Proving Temple's hypothesis for ¹Σg⁺, ³Σu⁺ and ¹Σu⁺ in Be₃¹⁰⁺ (line, R = 1.25 bohr)

Two electrons move in the continuum around fixed nuclei: Be(1), Be(2) and Be(3) lie on a line in that order, with spacing R, where R = 1.25. In atomic units Ĥ = h₁ + h₂ + 1/r₁₂, with h = −∇²/2 − 4/r_Be(1) − 4/r_Be(2) − 4/r_Be(3). Energies omit the nuclear repulsion, 2·16/1.25 + 16/2.5 = 32. The point group is D∞h, of whose rotations about the z axis only multiples of 45° are used to sort the states. In each of the sectors ¹Σg⁺ (totally symmetric), ³Σu⁺ (transforming like z) and ¹Σu⁺, the levels are E₀ ≤ E₁ ≤ …, with each multiplet counted once. How much repulsion must a bound on E₁ keep for Temple's inequality to bound E₀?

Bounds are rounded outwards (lower ones and ρ down, upper ones up). Gaps and widths come from the printed numbers, and the gaps are rounded up.

For a normalized ψ of K symmetrized correlated Gaussians, λ = ⟨Ĥ⟩ is an upper bound and r = (Ĥ − λ)ψ is the residual. If λ < ρ ≤ E₁, then (Ĥ − E₀)(Ĥ − ρ) ≥ 0, which gives Temple's E₀ ≥ λ − ‖r‖²/(ρ − λ). Even with half its kinetic energy, h is certified to stay above −27. So with T the electrons' kinetic energy and any s > 0, Ĥ + c ≥ (T + s)/2 for c = 54 + s/2. Dividing the product by Ĥ + c discounts the residual's short wavelengths, and gives the weighted bound E₀ ≥ λ − μ(ρ + c)/(ρ − λ) for a certified μ ≥ 2⟨r|(T + s)⁻¹|r⟩. Both norms are rounded up far enough to cover the rounding of λ.

The states of h below −3.62 are counted by the eigenvalues above 1 of its Birman–Schwinger kernel. Expanding that in 1950 Sturmians, with a bound on the rest, shows that eigenvalue number 25 is at most 0.972, so there are only 24: 6×σg + 4×σu + 3×πu + 2×πg + δg + δu. Gaussian orbitals |i⟩ approximate those, and πg + 2×πu + 3×σg + 3×σu more, marked °, allow for correlation. Bounds on their residuals prove h ≥ Σ eᵢ|i⟩⟨i| − 3.62(1 − P), where P projects on all 36. These are the main ones used below, with their radius about the centre of charge, their mean inverse distance from each kind of centre (which shows where they sit) and their e:

orbital | √⟨r²⟩ | ⟨1/r_Be(1)⟩ | ⟨1/r_Be(2)⟩ | e
1σg | 0.521 | 0.88 | 3.75 | −14.496
1σu | 1.27 | 2.17 | 0.85 | −12.897
2σg | 1.25 | 2.14 | 1.15 | −12.670
2σu | 1.0 | 1.08 | 1.35 | −7.368
3σg | 1.2 | 0.79 | 1.40 | −6.716
4σg | 1.9 | 0.79 | 0.72 | −5.374
3σu | 1.9 | 0.78 | 0.59 | −5.363
5σg | 1.8 | 0.81 | 0.75 | −4.117
4σu | 2.2 | 0.61 | 0.68 | −3.892
7σg° | 1.7 | 1.00 | 1.57 | −2.669
5σu° | 1.8 | 1.41 | 0.77 | −2.614

Without repulsion a configuration has its bare energy, the sum of its e. A state with an electron outside P is only known to lie above −14.496 − 3.62 = −18.116, a ceiling on every bound from these orbitals. Bazley's projection restores part of the repulsion: by Cauchy–Schwarz, 1/r₁₂ is at least the operator that is (Q r₁₂ Q)⁻¹ on a set Q of configurations and 0 elsewhere, so that replacement lowers every level. A bound is set either by an eigenvalue of the matrix inside Q or by something left outside. Q starts from the lowest two configurations. Each later step adds the lowest one outside if that holds the bound down, and otherwise the one that gains most at that step. The first few give a certificate: with their bare energies D on a diagonal and a rounded matrix M ≥ Q r₁₂ Q, completing squares in D + M⁻¹ − x leaves as many negative ones as there are eigenvalues below x. That is done with the exact M⁻¹ and shown rounded, without terms under 0.0005, and rounding M and x can leave it a little below the table's row for the same configurations. The conclusions use each table's last row, and not these short certificates. Each table also shows how far below λ the two bounds on E₀ fall with that ρ, rounded up.

¹Σg⁺ has 9·10/2 (σg⊗σg) + 7·8/2 (σu⊗σu) + 5·6/2 (πu⊗πu) + 3·4/2 (πg⊗πg) + 1·2/2 (δg⊗δg) + 1·2/2 (δu⊗δu) = 96 configurations. With K = 256 (62 s), λ = −27.139361, ‖r‖² = 1.36, s = 10, c = 59 and μ = 8.03×10⁻⁶.

added to Q | its bare energy | ρ set by | ρ | ρ − λ | Temple gap | weighted gap
nothing |  | 1σg 2σg | −27.166 | −0.026639 | no bound | no bound
(1σg)² | −14.496 − 14.496 = −28.992 | 1σg 2σg | −27.166 | −0.026639 | no bound | no bound
1σg 2σg | −14.496 − 12.670 = −27.166 | Q's matrix | −26.152 | 0.987361 | 1.38 | 0.000268
1σg 3σg | −14.496 − 6.716 = −21.212 | Q's matrix | −26.113 | 1.026361 | 1.33 | 0.000258
1σg 4σg | −14.496 − 5.374 = −19.870 | Q's matrix | −26.092 | 1.047361 | 1.30 | 0.000253
1σg 7σg° | −14.496 − 2.669 = −17.165 | Q's matrix | −26.071 | 1.068361 | 1.28 | 0.000248
(1σu)² | −12.897 − 12.897 = −25.794 | Q's matrix | −26.054 | 1.085361 | 1.26 | 0.000244
all 96 |  | Q's matrix | −25.942 | 1.197361 | 1.14 | 0.000222

In this order it takes two configurations to lift ρ above λ. For the first three, with x = −26.115:

rows of M | rows of M⁻¹, to four decimals | diagonal of D + M⁻¹ − x
0.639  −0.266  −0.137 | 1.7844  0.4056  0.2361 | −1.0926
−0.266  1.233  −0.108 | 0.4056  0.9096  0.1260 | −0.1414
−0.137  −0.108  1.221 | 0.2361  0.1260  0.8566 | 5.7596

The quadratic form is about 5.760(v₃ + 0.041v₁ + 0.022v₂)² − 1.102(v₁ − 0.363v₂)² + 0.0013v₂². Outside Q nothing is below (1σu)² at −25.794, so E₁ ≥ −26.115, against the table's −26.113.

³Σu⁺ has 9·7 (σg⊗σu) + 5·3 (πu⊗πg) + 1·1 (δg⊗δu) = 79 configurations. With K = 256 (62 s), λ = −26.609025, ‖r‖² = 1.26, s = 10, c = 59 and μ = 5.24×10⁻⁶.

added to Q | its bare energy | ρ set by | ρ | ρ − λ | Temple gap | weighted gap
nothing |  | 1σu 2σg | −25.567 | 1.042025 | 1.21 | 0.000169
1σg 1σu | −14.496 − 12.897 = −27.393 | 1σu 2σg | −25.567 | 1.042025 | 1.21 | 0.000169
1σu 2σg | −12.897 − 12.670 = −25.567 | Q's matrix | −25.122 | 1.487025 | 0.848 | 0.000120
2σg 2σu | −12.670 − 7.368 = −20.038 | Q's matrix | −25.107 | 1.502025 | 0.839 | 0.000119
2σg 3σu | −12.670 − 5.363 = −18.033 | Q's matrix | −25.105 | 1.504025 | 0.838 | 0.000119
2σg 5σu° | −12.670 − 2.614 = −15.284 | Q's matrix | −25.104 | 1.505025 | 0.838 | 0.000119
2σg 4σu | −12.670 − 3.892 = −16.562 | Q's matrix | −25.103 | 1.506025 | 0.837 | 0.000118
all 79 |  | Q's matrix | −25.099 | 1.510025 | 0.835 | 0.000118

Dropping the repulsion already gives ρ > λ. For the first three, with x = −25.107:

rows of M | rows of M⁻¹, to four decimals | diagonal of D + M⁻¹ − x
1.389  −0.321  −0.162 | 0.7591  0.1168  0.1046 | −1.5269
−0.321  2.353  −0.298 | 0.1168  0.4539  0.1022 | −0.0061
−0.162  −0.298  1.509 | 0.1046  0.1022  0.6941 | 5.7631

The quadratic form is about 5.763(v₃ + 0.018v₁ + 0.018v₂)² − 1.529(v₁ − 0.075v₂)² + 0.0007v₂². Outside Q nothing is below 1σg 2σu at −21.864, so E₁ ≥ −25.107.

¹Σu⁺ has 9·7 (σg⊗σu) + 5·3 (πu⊗πg) + 1·1 (δg⊗δu) = 79 configurations. With K = 256 (59 s), λ = −26.4788789, ‖r‖² = 1.38, s = 10, c = 59 and μ = 5.35×10⁻⁶.

added to Q | its bare energy | ρ set by | ρ | ρ − λ | Temple gap | weighted gap
nothing |  | 1σu 2σg | −25.567 | 0.9118789 | 1.52 | 0.0001962
1σg 1σu | −14.496 − 12.897 = −27.393 | 1σu 2σg | −25.567 | 0.9118789 | 1.52 | 0.0001962
1σu 2σg | −12.897 − 12.670 = −25.567 | Q's matrix | −23.811 | 2.6678789 | 0.518 | 0.0000706
2σg 2σu | −12.670 − 7.368 = −20.038 | Q's matrix | −23.774 | 2.7048789 | 0.511 | 0.0000697
1σu 3σg | −12.897 − 6.716 = −19.613 | Q's matrix | −23.760 | 2.7188789 | 0.508 | 0.0000694
2σg 3σu | −12.670 − 5.363 = −18.033 | Q's matrix | −23.743 | 2.7358789 | 0.505 | 0.0000690
1σu 5σg | −12.897 − 4.117 = −17.014 | Q's matrix | −23.725 | 2.7538789 | 0.502 | 0.0000686
all 79 |  | Q's matrix | −23.505 | 2.9738789 | 0.465 | 0.0000639

Dropping the repulsion already gives ρ > λ. For the first three, with x = −23.781:

rows of M | rows of M⁻¹, to four decimals | diagonal of D + M⁻¹ − x
1.218  −0.218  0.103 | 0.8772  0.2995  −0.0300 | −2.7348
−0.218  0.622  −0.164 | 0.2995  1.7622  0.1876 | −0.0238
0.103  −0.164  1.376 | −0.0300  0.1876  0.7513 | 4.4943

The quadratic form is about 4.494(v₃ − 0.007v₁ + 0.042v₂)² − 2.735(v₁ − 0.110v₂)² + 0.0014v₂². Outside Q nothing is below 1σg 2σu at −21.864, so E₁ ≥ −23.781, against the table's −23.774.

Below, E₀ is enclosed by λ and the smallest gap. Separate Ritz calculations bound E₁ from above. The width of E₀'s enclosure is given relative to the ionization energy (the ion's ground energy, from a separate trial function, less this level's upper bound: −14.494 + 27.139 = 12.645 for ¹Σg⁺, −14.494 + 26.609 = 12.115 for ³Σu⁺, −14.494 + 26.478 = 11.984 for ¹Σu⁺).

sector | leading configurations of E₀ → E₁ (uncertified) | E₀ | width | E₁ | E₁ − E₀
¹Σg⁺ | (1σg)² (76%) → 1σg 2σg (69%) | [−27.139583, −27.139361] | 0.0018% | [−25.942, −25.804] | [1.197, 1.336]
³Σu⁺ | 1σg 1σu (99%) → 1σu 2σg (99%) | [−26.609143, −26.609025] | 0.00097% | [−25.099, −25.091] | [1.510, 1.519]
¹Σu⁺ | 1σg 1σu (98%) → 1σu 2σg (96%) | [−26.4789428, −26.4788789] | 0.00053% | [−23.505, −23.279] | [2.973, 3.200]

The lowest triplet is ³Σu⁺, as the same methods give ³Σg⁺ ≥ −26.356, ³Πu ≥ −21.072, ³Πg ≥ −20.023 and at least −18.800 in every other sector.